Ground-state energy of soft matter in 3 dimensions with the contact repulsion max(0, 1 − r/2)^(3/2)

Identical classical particles lie in 3 dimensions at mean density 1, with the pair energy v(r) = max(0, 1 − r/2)^(3/2). They may coincide. Bound e₀, the infimum of the energy per particle e over all periodic configurations, with any cell and any number of particles in it.

Bounds are rounded outwards (lower ones down, upper ones up). Unless stated otherwise, gaps come from the printed bounds, and shares of the gap are rounded so that they add up.

Poisson summation gives, for any smooth and rapidly falling radial h,
e = [ĥ(0) − h(0)]/2 + ½ Σ n (v − h)(r) + ½ Σ m ĥ(k),
where n is the mean number of partners at distance r, m ≥ 0 is the Bragg intensity at |k| > 0 (1 for each reciprocal vector of a lattice), and transforms use exp(−2πik·x). The first term is Cohn and Kumar's bound if h ≤ v and ĥ ≥ 0. Numerically v̂(0) = 5.106, and v̂ dips to −0.021 at k = 0.66, so h = v isn't allowed. The bcc crystal has its first Bragg shell at 1.122, and putting that at the dip would take (1.122/0.66)³ = 4.9 particles per site.

The best trial crystal from a wider scan, and four of its rivals, with each pair on a site costing v(0) = 1. Both v and e use the unrounded r, and e covers all shells, with the tail bounded.
crystal | per site | first three r (n) on other sites | v(r) | e, at most
simple hexagonal (c/a = 0.2) | 1 | 0.359 (2), 0.718 (2), 1.076 (2) | 0.743, 0.513, 0.314 | 2.040
fcc | 1 | 1.122 (12), 1.587 (6), 1.944 (24) | 0.291, 0.0937, 0.00467 | 2.081
ideal hcp | 1 | 1.122 (12), 1.587 (6), 1.833 (2) | 0.291, 0.0937, 0.0241 | 2.092
diamond | 2 | 1.091 (8), 1.782 (24), 2.089 (24) | 0.306, 0.0360, 0 | 2.158
fcc | 5 | 1.919 (60), 2.714 (30), 3.324 (120) | 0.00809, 0, 0 | 2.243

A certificate of degree 3. With x = 0.5πr² and y = πk²/0.5, the transform takes x, x², x³ times e⁻ˣ to 1.5 − y, 3.75 − 5y + y², 13.125 − 26.25y + 10.5y² − y³ times 0.5^(−3/2) e⁻ʸ. So
h = (0.92 − 0.252x + 0.509x² − 0.0789x³) e⁻ˣ has
ĥ = 0.5^(−3/2) (1.4151875 − 0.221875y − 0.31945y² + 0.0789y³) e⁻ʸ.
Interval arithmetic proves h ≤ v and ĥ ≥ 0. It's nearly tight at r = 0.25 (v = 0.8185, h = 0.8159), r = 2 (v = 0, h = −0.0002615) and k = 0.7 (ĥ = 0.00086). With ĥ(0) = 4.0028 it gives e₀ ≥ 1.54.

Higher degrees, verified in the same way, with the best of five widths. Gaps are relative to the correlation energy, 0.513, by which the upper bound undercuts the 2.553 of uncorrelated particles. The shells (uncertified) are the first with a weight over 0.001 in the relaxed optimum, the cheapest n, m ≥ 0 that obey Poisson's formula to that degree. No configuration need have them.
degree | x/πr² | r (n) | k (m) | lower bound | gap | seconds (for that width)
3 | 0.5 | 0.245 (3.79), 1.995 (89.4) | 0.701 (13.9) | 1.561 | 93% | 0.05
7 | 0.8 | 0.307 (4.5), 1.964 (65.7) | 0.655 (11.5), 1.134 (20.9) | 1.834 | 40% | 0.07
15 | 1 | 0.21 (2.36), 0.429 (2.22), 1.964 (65.4) | 0.654 (11.2), 1.138 (21) | 1.849 | 37% | 0.1
27 | 1.5 | 0.188 (1.87), 0.339 (1.15), 0.486 (1.62) | 0.653 (11), 1.141 (20.4) | 1.854 | 36% | 0.2
41 | 0.8 | 0.155 (1.94), 0.34 (0.66), 0.475 (2.02) | 0.653 (11.1), 1.142 (21) | 1.864 | 34% | 0.3
So 1.864 ≤ e₀ ≤ 2.040.

The gap, from unrounded values, shell by shell in the best trial state:
shell | n or m | share of gap
r = 0.359 | 2 | under 0.1%
r = 0.718 | 2 | 4.8%
r = 1.076 | 2 | 8.0%
k = 0.644 | 6 | 0.9%
k = 1.115 | 6 | 0.3%
k = 1.287 | 6 | 3.1%
Farther shells supply 82.9%.

The last h also proves e₀ ≥ 2.3439ρ − 0.4799 at every density ρ.